Order of two Bloch levels at M in a simple cubic lattice with space group Pn3̄

A particle in the infinite continuum has H = −∇² + V, with

V = 4 C₁ − 0.4 C₂
C₁ = cos x cos y cos z
C₂ = cos(3x + y) − cos(3x − y) + cyclic

Lengths are in units of a/2π and energies of (2πħ/a)²/2m, for a cube of side a. Reciprocal vectors G = (h, j, l) have integer entries, and |G|² = h² + j² + l².

At Bloch vector k = (1/2, 1/2, 0), sector A is even under (x, y, z) → (−x + π, −y + π, z), and odd under (−x, −y, −z). Sector B is odd under (x, −y + π, −z + π) and (−x + π, −y + π, z). Bound their lowest levels, E_A and E_B, and Δ = E_B − E_A. “+ cyclic” adds the two images, under x → y → z → x, of all the terms before it in its sum.

Bounds and percentage ranges are rounded outwards (lower limits down, upper ones up), and each term in a sum's upper bound is rounded up. Percentages, and bounds on Δ for this V, come from the printed numbers.

Term by term V ≥ −(4×1 + 0.4×6) = −6.4, and subdividing the cell proves V ≥ v = −4.01.

Sector A has symmetrized waves of kinetic energy 0.5, 1.5, 1.5, …, of which 13 are needed.

function | kinetic energy t | mean square
f₁ = sin(x/2 + y/2) | 0.5 | 1/2
f₂ = sin(x/2 + y/2) cos z | 1.5 | 1/4
f₃ = sin(3x/2 − y/2) cos z | 3.5 | 1/4
f₄ = sin(x/2 − 3y/2) cos z | 3.5 | 1/4
f₅ = sin(3x/2 + 3y/2) cos z | 5.5 | 1/4
f₆ = sin(5x/2 + y/2) | 6.5 | 1/2
f₇ = cos(x/2 − 5y/2) sin z | 7.5 | 1/4
f₈ = sin(5x/2 − 3y/2) | 8.5 | 1/2
f₉ = cos(x/2 − y/2) sin 3z | 9.5 | 1/4
f₁₀ = cos(3x/2 + y/2) sin 3z | 11.5 | 1/4
f₁₁ = sin(7x/2 − y/2) | 12.5 | 1/2
f₁₂ = cos(x/2 + 7y/2) sin z | 13.5 | 1/4
f₁₃ = sin(7x/2 + 3y/2) | 14.5 | 1/2

C₁f₁ = −(1/4) f₂ + (1/4) f₃ − (1/4) f₄ + (1/4) f₅
C₂f₁ = −(1/2) f₆ − f₇ + (1/2) f₈ − f₉ + f₁₀ − (1/2) f₁₁ + f₁₂ + (1/2) f₁₃
Vf₁ = −f₂ + f₃ − f₄ + f₅ + 0.2 f₆ + 0.4 f₇ − 0.2 f₈ + 0.4 f₉ − 0.4 f₁₀ + 0.2 f₁₁ − 0.4 f₁₂ − 0.2 f₁₃

So f₁ has energy θ = 0.5, and squared couplings (after normalization) w₂ = 1²/2 = 0.5, w₃ = 1²/2 = 0.5, w₄ = 1²/2 = 0.5, w₅ = 1²/2 = 0.5, w₆ = 0.2² = 0.04, w₇ = 0.4²/2 = 0.08, w₈ = 0.2² = 0.04, w₉ = 0.4²/2 = 0.08, w₁₀ = 0.4²/2 = 0.08, w₁₁ = 0.2² = 0.04, w₁₂ = 0.4²/2 = 0.08 and w₁₃ = 0.2² = 0.04. W = V − v is nonnegative with mean 4.01 in f₁, so Cauchy–Schwarz gives W ≥ |Wf₁⟩⟨Wf₁|/⟨f₁, Wf₁⟩ (Aronszajn). This rank-one term lifts the lowest level of −∇² + v from −3.51 to at least E, for any E between that and the next level, −2.51, at which Σ w/(t + v − E) ≤ 4.01²/(E + 3.51) − 4.01. At E = −2.56 the left side is 0.5/0.05 + 1/2.05 + 0.5/4.05 + 0.04/5.05 + 0.08/6.05 + 0.04/7.05 + 0.08/8.05 + 0.08/10.05 + 0.04/11.05 + 0.08/12.05 + 0.04/13.05 ≤ 10.000 + 0.488 + 0.124 + 0.008 + 0.014 + 0.006 + 0.010 + 0.008 + 0.004 + 0.007 + 0.004 = 10.673 and the right is at least 12.916, so E_A ≥ −2.56. V averages 0 in f₂, so f₁ + u f₂ has energy (0.5 − u + 0.75 u²)/(1 + 0.5 u²), and u = 0.73 gives E_A ≤ 0.14.

Sector B starts at t = 0.5, 1.5, 1.5, …, of which 13 are needed.

function | t | mean square
g₁ = cos(x/2 + y/2) + sin(x/2 − y/2) | 0.5 | 1
g₂ = cos(x/2 + y/2) cos z − sin(x/2 − y/2) cos z | 1.5 | 1/2
g₃ = sin(3x/2 + y/2) cos z + cos(3x/2 − y/2) cos z | 3.5 | 1/2
g₄ = sin(x/2 + 3y/2) cos z − cos(x/2 − 3y/2) cos z | 3.5 | 1/2
g₅ = cos(3x/2 + 3y/2) cos z + sin(3x/2 − 3y/2) cos z | 5.5 | 1/2
g₆ = cos(5x/2 + y/2) + sin(5x/2 − y/2) | 6.5 | 1
g₇ = cos(x/2 + 5y/2) sin z + sin(x/2 − 5y/2) sin z | 7.5 | 1/2
g₈ = sin(5x/2 + 3y/2) + cos(5x/2 − 3y/2) | 8.5 | 1
g₉ = cos(x/2 + y/2) sin 3z + sin(x/2 − y/2) sin 3z | 9.5 | 1/2
g₁₀ = sin(3x/2 + y/2) sin 3z − cos(3x/2 − y/2) sin 3z | 11.5 | 1/2
g₁₁ = sin(7x/2 + y/2) − cos(7x/2 − y/2) | 12.5 | 1
g₁₂ = sin(x/2 + 7y/2) sin z + cos(x/2 − 7y/2) sin z | 13.5 | 1/2
g₁₃ = cos(7x/2 + 3y/2) − sin(7x/2 − 3y/2) | 14.5 | 1

C₁g₁ = (1/4) g₂ + (1/4) g₃ − (1/4) g₄ + (1/4) g₅
C₂g₁ = (1/2) g₆ + g₇ − (1/2) g₈ − g₉ − g₁₀ + (1/2) g₁₁ − g₁₂ + (1/2) g₁₃
Vg₁ = g₂ + g₃ − g₄ + g₅ − 0.2 g₆ − 0.4 g₇ + 0.2 g₈ + 0.4 g₉ + 0.4 g₁₀ − 0.2 g₁₁ + 0.4 g₁₂ − 0.2 g₁₃

Here θ = 0.5, and w₂ = 1²/2 = 0.5, w₃ = 1²/2 = 0.5, w₄ = 1²/2 = 0.5, w₅ = 1²/2 = 0.5, w₆ = 0.2² = 0.04, w₇ = 0.4²/2 = 0.08, w₈ = 0.2² = 0.04, w₉ = 0.4²/2 = 0.08, w₁₀ = 0.4²/2 = 0.08, w₁₁ = 0.2² = 0.04, w₁₂ = 0.4²/2 = 0.08 and w₁₃ = 0.2² = 0.04. Now W has mean 4.01, and E = −2.56 lies between −3.51 and −2.51. The sum is 0.5/0.05 + 1/2.05 + 0.5/4.05 + 0.04/5.05 + 0.08/6.05 + 0.04/7.05 + 0.08/8.05 + 0.08/10.05 + 0.04/11.05 + 0.08/12.05 + 0.04/13.05 ≤ 10.000 + 0.488 + 0.124 + 0.008 + 0.014 + 0.006 + 0.010 + 0.008 + 0.004 + 0.007 + 0.004 = 10.673, against 4.01²/0.95 − 4.01 ≥ 12.916, so E_B ≥ −2.56. V averages 0 in g₂, so g₁ + u g₂ has energy (0.5 + u + 0.75 u²)/(1 + 0.5 u²), and u = −0.73 gives E_B ≤ 0.14.

So far −2.7 ≤ Δ ≤ 2.7, which leaves the order open. Now let P project on a sector's n functions of least kinetic energy, listed above or not. Ritz's upper bound ignores the rest. Schur's lower bound keeps the couplings to them, but lowers V to −4.01 among them. Aronszajn's lowers W = V + 4.01 ≥ 0 to WP(PWP)⁻¹PW, and also bounds the second level, which Temple's inequality needs.

sector | n | Ritz (upper) | Schur | Aronszajn | Temple | (upper − best lower)/splitting | time
A | 1 | 0.50 | −2.71 | −2.56 | no bound | 8.6×10⁴% | 4 ms
A | 3 | 0.14 | −1.91 | −1.62 | no bound | 4.9×10⁴% | 5 ms
A | 9 | −0.24 | −0.81 | −0.68 | −3.14 | 1.2×10⁴% | 6 ms
A | 20 | −0.40 | −0.52 | −0.51 | −0.92 | 3080% | 9 ms
A | 49 | −0.464 | −0.479 | −0.478 | −0.574 | 392% | 19 ms
A | 117 | −0.47457 | −0.47511 | −0.47510 | −0.48261 | 15% | 63 ms
A | 192 | −0.475005 | −0.475033 | −0.475033 | −0.475612 | 0.78% | 0.2 s
B | 1 | 0.50 | −2.71 | −2.56 | no bound | 8.6×10⁴% | 4 ms
B | 3 | 0.14 | −1.91 | −1.62 | no bound | 4.9×10⁴% | 4 ms
B | 9 | −0.22 | −0.85 | −0.70 | −3.48 | 1.3×10⁴% | 6 ms
B | 20 | −0.417 | −0.516 | −0.505 | −0.875 | 2464% | 10 ms
B | 49 | −0.466 | −0.483 | −0.482 | −0.595 | 448% | 20 ms
B | 117 | −0.47813 | −0.47868 | −0.47867 | −0.48651 | 15% | 66 ms
B | 192 | −0.478578 | −0.478604 | −0.478604 | −0.479146 | 0.73% | 0.1 s

Hence −0.003599 ≤ Δ ≤ −0.003545, and B is lower. The table's percentages take the splitting as 0.003572. Among all the levels at this k (uncertified), E_A is shared by bands 3 and 4 and E_B is shared by bands 1 and 2.

First-order perturbation theory gives Δ = 0, missing the splitting. Second order gives 0.5 − 0.5/1 − 1/3 − 0.5/5 − 0.04/6 − 0.08/7 − 0.04/8 − 0.08/9 − 0.08/11 − 0.04/12 − 0.08/13 − 0.04/14 ≈ −0.48493 for A, which is provably too low, by 275% to 280% of |Δ|. For B it gives 0.5 − 0.5/1 − 1/3 − 0.5/5 − 0.04/6 − 0.08/7 − 0.04/8 − 0.08/9 − 0.08/11 − 0.04/12 − 0.08/13 − 0.04/14 ≈ −0.48493, which is provably too low, by 175% to 180% of |Δ|.

With λV in place of V, second order predicts Δ ≈ 0 at every λ.

λ | certified Δ
−1 | [0.00432, 0.00439]
0.25 | [−0.000302, −0.000300]
0.5 | [−0.00164, −0.00163]
1 | [−0.00360, −0.00354]
2 | [−0.0025, −0.0012]
4 | [−0.011, 0.010]